The first electron miniband of a CdZnSe/ZnSe superlattice with ten layers in 22.1 nm

At zero in-plane momentum, an electron's envelope u(z) has H = −(d/dz) p (d/dz) + V, with p = (38.1/m) meV nm² for a relative mass m. These model layers repeat without end:

layer | material | d (nm) | V (meV) | m
1 | ZnSe | 1.2 | 250 | 0.16
2 | Cd0.3Zn0.7Se | 3 | 0 | 0.14
3 | ZnSe | 1.2 | 250 | 0.16
4 | Cd0.3Zn0.7Se | 3 | 0 | 0.14
5 | ZnSe | 1.2 | 250 | 0.16
6 | Cd0.3Zn0.7Se | 2.5 | 0 | 0.14
7 | ZnSe | 1.5 | 250 | 0.16
8 | Cd0.3Zn0.7Se | 3 | 0 | 0.14
9 | ZnSe | 2 | 250 | 0.16
10 | Cd0.3Zn0.7Se | 3.5 | 0 | 0.14

Enclose miniband 1 for all Bloch vectors, in meV.

All bounds are rounded outwards (lower ones down, upper ones up). Widths, gaps and percentages come from the printed bounds.

A free (Neumann) cut lets u jump, so it can only lower the levels. A hard (Dirichlet) one forces u = 0, and can only raise them. Neither leaves any dependence on the Bloch vector. Cutting all ten interfaces leaves boxes with levels V + p(jπ/d)², from j = 0 if free and j = 1 if hard. Here p ≈ 238.125, 272.143, 238.125, 272.143, 238.125, 272.143, 238.125, 272.143, 238.125, 272.143 and pπ²/d² ≈ 1632, 298.4, 1632, 298.4, 1632, 429.8, 1045, 298.4, 587.5, 219.3. Rounded outwards, the free levels start 0, 0 and the hard ones 220, 299.

Cutting through the middles of layers 1, 3, 5, 7 and 9 leaves five wells.

between layers | lowest free levels ≥ | lowest hard levels ≤
1 and 3 | 58.3 | 151.1
3 and 5 | 58.3 | 151.1
5 and 7 | 73.1 | 183.6
7 and 9 | 69.9 | 128.0
9 and 1 | 56.6, 233.6 | 108.7, 433.6

Sorted, these put miniband 1 in [56.6, 108.7] and miniband 2 above 58.3, which doesn't separate them.

Each level is certified by a count. A layer's solution with end values u and w gives ⟨H − E⟩ = a(u² + w²) − 2buw, where q = √(|E − V|/p), a = pq cot qd and b = pq/sin qd (hyperbolic if E < V). Adding these forms gives an exact Schur complement, a cyclic matrix in which neighbouring interfaces couple by −b (the last by +b if u is antiperiodic). So the levels below E number Σ ⌊qd/π⌋, over layers with E > V, plus that matrix's negative pivots (Wittrick–Williams).

By Floquet theory the bottom of miniband 1 is the first periodic level. At E = 60.6, with p and q unrounded in the later columns:

layer | E − V | q | qd | a | b
1 | −189.4 | 0.8918 | 1.070 | 268.98 | 165.07
2 | 60.6 | 0.4719 | 1.416 | 20.08 | 129.98
3 | −189.4 | 0.8918 | 1.070 | 268.98 | 165.07
4 | 60.6 | 0.4719 | 1.416 | 20.08 | 129.98
5 | −189.4 | 0.8918 | 1.070 | 268.98 | 165.07
6 | 60.6 | 0.4719 | 1.180 | 52.95 | 138.91
7 | −189.4 | 0.8918 | 1.338 | 243.79 | 119.71
8 | 60.6 | 0.4719 | 1.416 | 20.08 | 129.98
9 | −189.4 | 0.8918 | 1.784 | 224.71 | 73.44
10 | 60.6 | 0.4719 | 1.652 | −10.40 | 128.84

From the interface before layer 1, the diagonal is 258.58, 289.06, 289.06, 289.06, 289.06, 321.93, 296.74, 263.87, 244.79, 214.31 and the corner entry −128.84. These rounded entries have pivots 259, 184, 197, 151, 177, 168, 182, 185, 154, 2.1, of the same signs as the exact ones, so the count is 0 + 0 = 0 and the bottom is above 60.6.

The top of miniband 1 is the first antiperiodic level. At E = 62.1:

layer | E − V | q | qd | a | b
1 | −187.9 | 0.8883 | 1.066 | 268.457 | 165.305
2 | 62.1 | 0.4777 | 1.433 | 18.018 | 131.243
3 | −187.9 | 0.8883 | 1.066 | 268.457 | 165.305
4 | 62.1 | 0.4777 | 1.433 | 18.018 | 131.243
5 | −187.9 | 0.8883 | 1.066 | 268.457 | 165.305
6 | 62.1 | 0.4777 | 1.194 | 51.407 | 139.795
7 | −187.9 | 0.8883 | 1.332 | 243.177 | 119.964
8 | 62.1 | 0.4777 | 1.433 | 18.018 | 131.243
9 | −187.9 | 0.8883 | 1.777 | 223.997 | 73.696
10 | 62.1 | 0.4777 | 1.672 | −13.191 | 130.668

From the interface before layer 1, the diagonal is 255.266, 286.475, 286.475, 286.475, 286.475, 319.864, 294.584, 261.195, 242.015, 210.806 and the corner entry 130.668. These rounded entries have pivots 255, 179, 190, 143, 166, 155, 169, 176, 144, −1.1, of the same signs as the exact ones, so the count is 0 + 1 = 1 and the top is below 62.1.

Bisecting on the same count gives the levels for each choice of cut:

cut at | bottom ≥ | top ≤ | excess over the last row's width | time
every interface | 0 | 220 | 1.6×10⁴% | –
every barrier | 56.6 | 108.7 | 3648% | 0.4 s
middle of layer 1 only | 60.48 | 70.29 | 606% | 0.2 s on average
middle of layer 2 only | 59.9 | 71.2 | 713% | –
middle of layer 3 only | 59.54 | 67.69 | 486% | –
middle of layer 4 only | 59.30 | 65.08 | 316% | –
middle of layer 5 only | 59.13 | 63.47 | 212% | –
middle of layer 6 only | 60.10 | 62.51 | 73% | –
middle of layer 7 only | 60.67 | 62.07 | 0.72% | –
middle of layer 8 only | 60.60 | 62.25 | 19% | –
middle of layer 9 only | 59.31 | 63.80 | 223% | –
middle of layer 10 only | 57.5 | 67.7 | 634% | –
no cut | 60.67 | 62.06 | – | 0.1 s

The free cut in layer 5 loses about 1.5 at the bottom. Adding γu² just after it and subtracting γu² just before it changes nothing in the uncut crystal, but makes the bound 60.23 at γ = −28, 60.67 at γ = −55 and 47.01 at γ = −110 meV nm. These γ are chosen from the uncut crystal's edge state, as about half, once and twice its p(du/dz)/u ≈ −55.1 there.

With no cut, the bottom is also at most 60.68 and the top at least 62.05, so the width lies in [1.37, 1.39]. Miniband 2 starts in [71.48, 71.49], so the gap above lies in [9.42, 9.44].